Weighted clusters for the spin-1/2 Heisenberg model in a field on the bond-decorated triakis triangular lattice, J = (1, 1, 1), h = 1.5

Spins 1/2 sit on the infinite triakis triangular lattice with an extra site on every bond. Its 2D cell has twelve sites (A, B1, B2, C1 to C3, D1 to D6), and C1(0,−1) is C1 shifted by (0,−1) cells. Each cell's 18 bonds form three symmetry classes:
class 1, J₁ = 1: A–C1, A–C1(0,−1), A–C2, A–C2(1,0), A–C3, A–C3(−1,1) (making a connected net)
class 2, J₂ = 1: A–D1, A–D2, A–D3, A–D4, A–D5, A–D6(−1,0) (making six-arm stars)
class 3, J₃ = 1: B1–D1, B1–D2(0,1), B1–D6, B2–D3, B2–D4(0,−1), B2–D5(−1,0) (making three-arm stars)
H = Σ J Sᵢ·Sⱼ − h Σ Sᶻᵢ counts each bond once, with h = 1.5 and ħ = 1. Bound the ground-state energy per site, e.

Bounds are rounded outwards (lower ones down, upper ones up), and the levels in the term-by-term sum down. Unless stated otherwise, gaps and percentages come from the printed numbers.

Let c₁, c₂, c₃ be the means of ⟨S·S⟩ over each class and m(A), m(B), m(C), m(D) those of ⟨Sᶻ⟩ over each letter's sites. Then e = 0.5 c₁ + 0.5 c₂ + 0.5 c₃ − 0.125 m(A) − 0.25 m(B) − 0.375 m(C) − 0.75 m(D). Let each bond take the field 0.125 |J| from an A site, 0.5 |J| from a B site, 0.75 |J| from a C site and 0.75 |J| from a D site. One bond splits by its total Sᶻ, with levels −0.25 ± √(0.5² + 0.3125²), −0.1875, 0.6875 in classes 1 and 2; −0.25 ± √0.265625, −0.375, 0.875 in class 3. Term by term, e ≥ −0.8397 − (1/2) × 0.7654 = −1.2224.

Any state bounds e from above. These repeat a unit along the given cell vectors, perhaps with commuting or disjoint gates on top, so that interval arithmetic can evaluate them on the infinite lattice.
optimized unit | repeated by | e ≤
twelve unentangled spins | (1,0) (0,1) | −0.7702
twelve spins with 18 commuting gates exp(−iθSᶻSᶻ), one a bond, in local axes | (1,0) (0,1) | −0.8465
one 16-site and two 4-site clusters | (1,0) (1,−2) | −0.8303
one 12-site cluster joined by one 4-site and one 3-site gate | (1,0) (0,1) | −0.8463

For Anderson's cluster bound, spread one cell's total couplings, 6 for c₁, 6 for c₂, 6 for c₃, −1.5 for m(A), −3 for m(B), −4.5 for m(C) and −9 for m(D), over the matching terms in a cluster, to make an operator W. Averaged over its symmetry copies, ⟨W⟩ = 12e in the ground state, so e ≥ λ/12 for its lowest eigenvalue λ. The weights can be tuned, and other terms added with weights that cancel over equivalent places, since neither changes that average. These are five of 38 clusters tried with tuned weights, each the best trade-off of bound and simplicity in its size range, except IV, picked as a weaker contrast:
I, D1 with its two neighbours and four further sites: D1, B1, A, C1, C2(1,0), C3, C3(−1,1)
II, D1 with its two neighbours and six further sites: D1, B1, A, C1, C2(1,0), D4, D5, C3, C3(−1,1)
III, D1 with its two neighbours and nine further sites: D1, B1, A, D3, C1, C2(1,0), D6, D2(0,1), D2, D6(−1,0), C3, C3(−1,1)
IV, a class-1 hexagon with three of its 30 neighbours and three further sites: A, C1, A(0,1), C3(0,1), A(1,0), C2(1,0), D3, D4(0,1), D5(1,0), B2, B2(2,0), B2(0,2)
V, D1 with its two neighbours and eleven further sites: D1, B1, A, D3, C1, C2(1,0), D6, D2(0,1), D2, D6(−1,0), C3, C3(−1,1), A(1,0), A(0,1)

The table has certified lower bounds on e, with the number of free weights in brackets. The gap is from a row's best bound to the best trial state's energy, relative to that energy's magnitude, 0.8465.
cluster | sites | bonds by class | equal weights | tuned weights | added pair terms | added three-site terms | gap | seconds
I | 7 | 4+1+1 | −0.9118 | −0.9118 (2) | −0.9118 (6) | −0.9118 (12) | 7.7% | 0.5
II | 9 | 4+3+1 | −1.0320 | −0.8960 (4) | −0.8958 (16) | −0.8954 (52) | 5.8% | 2
III | 12 | 4+4+3 | −0.9331 | −0.8816 (8) | −0.8787 (34) | −0.8782 (118) | 3.7% | 29
IV | 12 | 6+3+3 | −0.9112 | none free | none free | none free | 7.6% | 0.4
V | 14 | 6+6+3 | −0.9364 | −0.8758 (11) | −0.8740 (53) | not run | 3.2% | 26
On V, tuned weights close 67% of the gap from −0.9364 and added pair terms 2.0%. The 9 sites of II beat the 12 of IV by 0.0158.

Number the sites of III from 1 to 12. Each row's terms share its weight evenly.
for | terms | equal weight | mean in a ground state of that W | tuned weight
c₁ | 3–5, 3–6 | 3 | −0.318 | 3
c₁ | 3–11, 3–12 | 3 | −0.318 | 3
c₂ | 1–3 | 1.5 | −0.262 | 3.4
c₂ | 3–4 | 1.5 | −0.309 | 0.9
c₂ | 3–9, 3–10 | 3 | −0.309 | 1.7
c₃ | 1–2 | 2 | −0.317 | 5.3
c₃ | 2–7, 2–8 | 4 | −0.431 | 0.7
m(A) | 3 | −1.5 | −0.379 | −1.5
m(B) | 2 | −3 | −0.087 | −3
m(C) | 5, 6 | −2.25 | 0.483 | −2.3
m(C) | 11, 12 | −2.25 | 0.483 | −2.2
m(D) | 1 | −1.5 | 0.399 | −9.6
m(D) | 4 | −1.5 | 0.485 | 0.2
m(D) | 7, 8 | −3 | 0.339 | 0
m(D) | 9, 10 | −3 | 0.485 | 0.4
Equal weights let m(D) be 0.339 on site 7 but 0.485 on the equivalent site 4. Tuning gives these two terms the weights 0 and 0.20, and both means become 0.420 in a mixture of the tuned W's lowest states. For total Sᶻ = 2, 3, 4, 5, 6, W's lowest levels are −10.5115, −10.5657, −10.5842, −9.8270, −4.5000, and no other sector goes below the least of them. With these rounded weights, interval Cholesky factorization proves W ≥ −10.5842, so e ≥ −0.8821. The table's −0.8816 comes from a separate certificate, with the weights tuned to seven decimals.

That optimum still tells apart operators that the lattice makes equivalent. Added terms equalize the sets (a), (b) and (c) in turn, each the best of up to four tried, using five of the 26 further free weights.
set | added terms | mean just before its turn | weight
(a) | SˣSˣ + SʸSʸ on 1–5, 1–6 | 0.024 | 5.35
(a) | SˣSˣ + SʸSʸ on 5–8, 6–7 | 0.018 | −5.93
(a) | SˣSˣ + SʸSʸ on 9–11, 10–12 | 0.026 | 0.58
(b) | SˣSˣ + SʸSʸ on 1–9, 1–10 | 0.029 | −0.21
(b) | SˣSˣ + SʸSʸ on 9–10 | 0.076 | 0.21
(c) | Sᶻ₁Sᶻ₅, Sᶻ₁Sᶻ₆ | 0.201 | 4.96
(c) | Sᶻ₅Sᶻ₈, Sᶻ₆Sᶻ₇ | 0.199 | −6.04
(c) | Sᶻ₉Sᶻ₁₁, Sᶻ₁₀Sᶻ₁₂ | 0.202 | 1.08
The 15 earlier weights are now 3.58, 2.42, 3.38, 0.83, 1.79, 4.61, 1.39, −1.5, −3, −3.79, −0.71, −10.26, 0.24, 0.94, 0.08. With this rounding, W ≥ −10.5524, so e ≥ −0.8794, a gain of 0.0027. With unrounded weights, the three steps bring 51%, 20% and 29% of the gain. The table's −0.8787 comes from a separate certificate, with all 34 free weights tuned to seven decimals.

The best lower bound is the table's entry for V with added pair terms, whose certificate isn't printed. So −0.8740 ≤ e ≤ −0.8465, which is 0.0763 to 0.1038 below the unentangled state's −0.7702.
uncertified mean | optimum of cluster V | best trial state | difference × coefficient in e
c₁ | −0.3102 | −0.2898 | 0.0102
c₂ | −0.2947 | −0.2668 | 0.0140
c₃ | −0.3912 | −0.3924 | −0.0006
m(A) | −0.3952 | −0.4367 | 0.0052
m(B) | −0.2707 | −0.3795 | 0.0272
m(C) | 0.4732 | 0.4884 | −0.0057
m(D) | 0.4208 | 0.4512 | −0.0228
The last column adds up to 0.0275, which is cluster V's gap.

Retuning cluster III, without added terms, at other values of h gives these bounds, beside some of its uncertified means:
h | e ≥ | m(A) | m(B) | m(C) | m(D)
0 | −0.5146 | 0.00 | 0.00 | 0.00 | 0.00
0.5 | −0.6327 | −0.37 | −0.29 | 0.47 | 0.41
1 | −0.7565 | −0.37 | −0.29 | 0.48 | 0.42
2 | −1.0240 | −0.38 | 0.49 | 0.48 | 0.49
2.5 | −1.2315 | −0.38 | 0.50 | 0.48 | 0.49
3.5 | −1.6474 | −0.38 | 0.50 | 0.48 | 0.49
Used as a trial state at another h, the original ground state has energy e + (−(1/12)m(A) − (1/6)m(B) − 0.25 m(C) − 0.5 m(D))(h − 1.5), which can't be below that row's bound. Since e ≤ −0.8465, h = 2 gives (1/12)m(A) + (1/6)m(B) + 0.25 m(C) + 0.5 m(D) ≤ (−1.0240 + 0.8465)/(−0.5) ≤ 0.355 and h = 0 gives (1/12)m(A) + (1/6)m(B) + 0.25 m(C) + 0.5 m(D) ≥ (−0.5146 + 0.8465)/1.5 ≥ 0.221.